A donor near a hard surface in a strong magnetic field

A unit charge sits at the origin, and the electron is kept to −0.5 < z by a hard wall, with no image forces. In effective atomic units the nonrelativistic electron has H = ½(p + A)² − 5000 − 1/r, with A = 5000(−y, x, 0), so B = 10000, and the lowest Landau level is at 0. In the 3D continuum, enclose E, the second level with L_z = −2.

Bounds, including those on constants and percentages, are rounded outwards (lower ones down, upper ones up); even an exact value may get a small safety margin. Gaps and percentages come from the printed numbers.

The Landau level n costs 10000n. Let Vₙ(z) be the attraction's element between levels 0 and n. A unit charge at the origin has V₀ = √5000·[(3 − 4ζ² + 4ζ⁴)g + 6ζ − 4ζ³]/8, with ζ = √5000·|z| and g = √π exp(ζ²) erfc ζ. That peaks at (3/8)√(5000π) ≤ 47, where (Vₙ/V₀)² = 1/12, 3/128 and 5/512 for n = 1, 2, 3, and falls as 1/|z| − 0.0003/|z|³. On n ≥ 1, a computed matrix norm gives 1/r ≤ 0.53n√B, so the attraction uses at most 0.53/√10000 ≤ 0.0054 of those levels' cost. Completing the square on them puts E between the second levels of the 1D wells V₀ and
  W = V₀ + Y/0.9946,  Y = Σ Vₙχₙ over all n ≥ 1.
Freezing z gives χₙ = Vₙ/(10000n), and Schur's test allows the smoothed χₙ = (10000n + ½p_z²)⁻¹Vₙ, taken on the whole line. The table's Y is summed from unrounded Vₙ.
z | axial attraction | V₀ | V₁ | V₂ | frozen Y | smoothed Y
0 | ∞ | 47.0 | 13.6 | 7.2 | 0.022 | 0.018
0.005 | 200 | 45.3 | 12.2 | 6.0 | 0.017 | 0.015
0.01 | 100 | 41.4 | 9.46 | 4.1 | 0.010 | 0.0095
0.02 | 50.0 | 32.9 | 5.06 | 1.5 | 0.0027 | 0.0030
0.04 | 25.0 | 21.5 | 1.54 | 0.24 | 2.4e-4 | 2.9e-4
0.1 | 10.0 | 9.72 | 0.155 | 0.0058 | 2.4e-6 | 2.5e-6
0.4 | 2.50 | 2.50 | 0.00269 | 7.1e-6 | 7.2e-10 | 7.2e-10

With fine steps, and χ₁ to χ_N smoothed and used in the trial f(z)(|0⟩ + Σχₙ|n⟩):
N | lower | upper | gap/binding | seconds
0 | −0.352569 | −0.352503 | 0.019% | 0.3
1 | −0.352568 | −0.352511 | 0.016% | 0.3
3 | −0.352568 | −0.352512 | 0.016% | 0.4
Relative gaps use the electron's binding energy at the best upper bound, 0.352512. The adiabatic approximation, which keeps V₀ alone, has its level between −0.352559 and −0.352503. So the fine steps account for a gap of at most 0.016%, and that approximation misses at most 0.019% of the binding.

The adiabatic state has ⟨V₀⟩ ≈ 0.718, ⟨z⟩ ≈ 2.1 and √⟨z²⟩ ≈ 2.39 (uncertified), and rms distance from the axis √(6/10000) ≈ 0.0245.

Varying L_z:
L_z | lower | upper
0 | −0.377582 | −0.377519
−1 | −0.361850 | −0.361792
−2 | −0.352568 | −0.352512
−3 | −0.345759 | −0.345705
−4 | −0.340294 | −0.340241
−5 | −0.335687 | −0.335634